Sharing the kinetic energy among the terms of the potential −1/r + 4 ln r + r⁴

In the continuum in three dimensions, H = −∇² + V(r) (ħ = 1, mass ½), with V(r) = −1/r + 4 ln r + r⁴. Bound the lowest level E for ℓ = 1, ℓ = 3 and ℓ = 5 by splitting H into three one-term problems. Errors, in brackets, are relative to the kinetic energy.

Bounds are rounded outwards (lower ones down, upper ones up), and the scaled levels ε are rounded down. Errors come from the printed numbers.

Give each term a share x of T = −∇². The lowest level of a sum is at least the sum of the lowest levels, which by scaling are ε/x for −1/r, 4[ε − ½ ln(4/x)] for 4 ln r and x^(2/3) ε for r⁴. Each ε is the level for coefficients of unit size. It depends on λ, where the centrifugal term is (λ² − ¼)/r². For −1/r, ε = −1/(1 + 2λ)². Validated node counts bound ε from below in the other cases. The best shares make ⟨T⟩ equal in the pieces' own ground states. Next, λ²/r² can have its own shares y, so that a piece's kinetic part is proportional to x(−d²/dr² − 1/(4r²)) + yλ²/r², and its own λ is λ√(y/x). The best y make the pieces agree on ⟨1/r²⟩ too. Moments are uncertified, as is a piece's slack, which is its energy in the true state minus its lowest level. Errors are measured from the middle of the true level's interval.

For ℓ = 1, λ = 1.5, and the true level has 5.99321 < E < 5.99322, ⟨T⟩ ≈ 5.82 and ⟨1/r²⟩ ≈ 1.58. With ε = −0.0625, 1.64114 and 7.10844, equal shares give −0.188 + 1.595 + 3.417, or E ≥ 4.82 (20%), and ⟨T⟩ ≈ 0.563, 6.00 and 6.83. Shares 0.104, 0.346 and 0.55 give −0.601 + 1.669 + 4.772, or E ≥ 5.84 (2.6%), with ⟨T⟩ ≈ 5.78, 5.78 and 5.78, and ⟨1/r²⟩ ≈ 1.93, 1.74 and 1.44. With both kinds of share:
term | x | y | own λ | ε | level | ⟨1/r²⟩ | share of slack
−1/r | 0.04 | 0.137 | 2.7760 | −0.0232943 | −0.5824 | 1.60 | 20%
4 ln r | 0.24 | 0.408 | 1.9558 | 1.82795 | 1.6850 | 1.59 | 53%
r⁴ | 0.72 | 0.455 | 1.1924 | 6.04065 | 4.8526 | 1.59 | 27%
This sums to E ≥ 5.955 (0.66%), so y removes 75% of the error. The radial function r exp(−½(r/b)²) has ⟨H⟩ ≈ 2.5/b² − 0.752253/b + 1.406313 + 4 ln b + 8.75b⁴. At b = 0.656 that is 5.80941 − 1.14673 − 0.28006 + 1.62040, so E ≤ 6.0031 (0.17%).

For ℓ = 3, λ = 3.5, and the true level has 15.29318 < E < 15.29319, ⟨T⟩ ≈ 10.8 and ⟨1/r²⟩ ≈ 0.674. With ε = −0.015625, 2.28414 and 14.9234, equal shares give −0.05 + 4.17 + 7.17, or E ≥ 11.2 (38%), and ⟨T⟩ ≈ 0.141, 6.00 and 14.3. Shares 0.038, 0.185 and 0.777 give −0.411 + 2.989 + 12.613, or E ≥ 15.19 (0.96%), with ⟨T⟩ ≈ 10.8, 10.8 and 10.8, and ⟨1/r²⟩ ≈ 0.773, 0.733 and 0.658. With both kinds of share:
term | x | y | own λ | ε | level | ⟨1/r²⟩
−1/r | 0.0096 | 0.0452 | 7.5945 | −0.00381554 | −0.3975 | 0.673
4 ln r | 0.092 | 0.214 | 5.3380 | 2.64621 | 3.0403 | 0.673
r⁴ | 0.8984 | 0.7408 | 3.1782 | 13.5758 | 12.6399 | 0.675
This sums to E ≥ 15.282 (0.10%), so y removes 89% of the error. The radial function r³ exp(−½(r/b)^2.2) has ⟨H⟩ ≈ 5.6917/b² − 0.575403/b + 2.33017 + 4 ln b + 15.27212b⁴. At b = 0.725 that is 10.82844 − 0.79366 + 1.04384 + 4.21941, so E ≤ 15.2981 (0.046%).

For ℓ = 5, λ = 5.5, and the true level has 25.05540 < E < 25.05541, ⟨T⟩ ≈ 16.8 and ⟨1/r²⟩ ≈ 0.459. With ε = −1/144, 2.67263 and 23.9406, equal shares give −0.02 + 5.72 + 11.51, or E ≥ 17.2 (47%), and ⟨T⟩ ≈ 0.0625, 6.00 and 23.0. Shares 0.0203, 0.119 and 0.8607 give −0.3421 + 3.6607 + 21.6622, or E ≥ 24.980 (0.45%), with ⟨T⟩ ≈ 16.9, 16.8 and 16.8, and ⟨1/r²⟩ ≈ 0.511, 0.492 and 0.455. With both kinds of share:
term | x | y | own λ | ε | level | ⟨1/r²⟩
−1/r | 0.0044 | 0.023 | 12.575 | −0.00146242 | −0.332368 | 0.459
4 ln r | 0.052 | 0.133 | 8.7960 | 3.09835 | 3.707788 | 0.460
r⁴ | 0.9436 | 0.844 | 5.2016 | 22.5307 | 21.675376 | 0.460
This sums to E ≥ 25.0507 (0.028%), so y removes 94% of the error. The radial function r⁵ exp(−½(r/b)^2.3) has ⟨H⟩ ≈ 9.48823/b² − 0.499251/b + 2.85388 + 4 ln b + 22.60885b⁴. At b = 0.752 that is 16.77836 − 0.66390 + 1.71380 + 7.23019, so E ≤ 25.0585 (0.018%).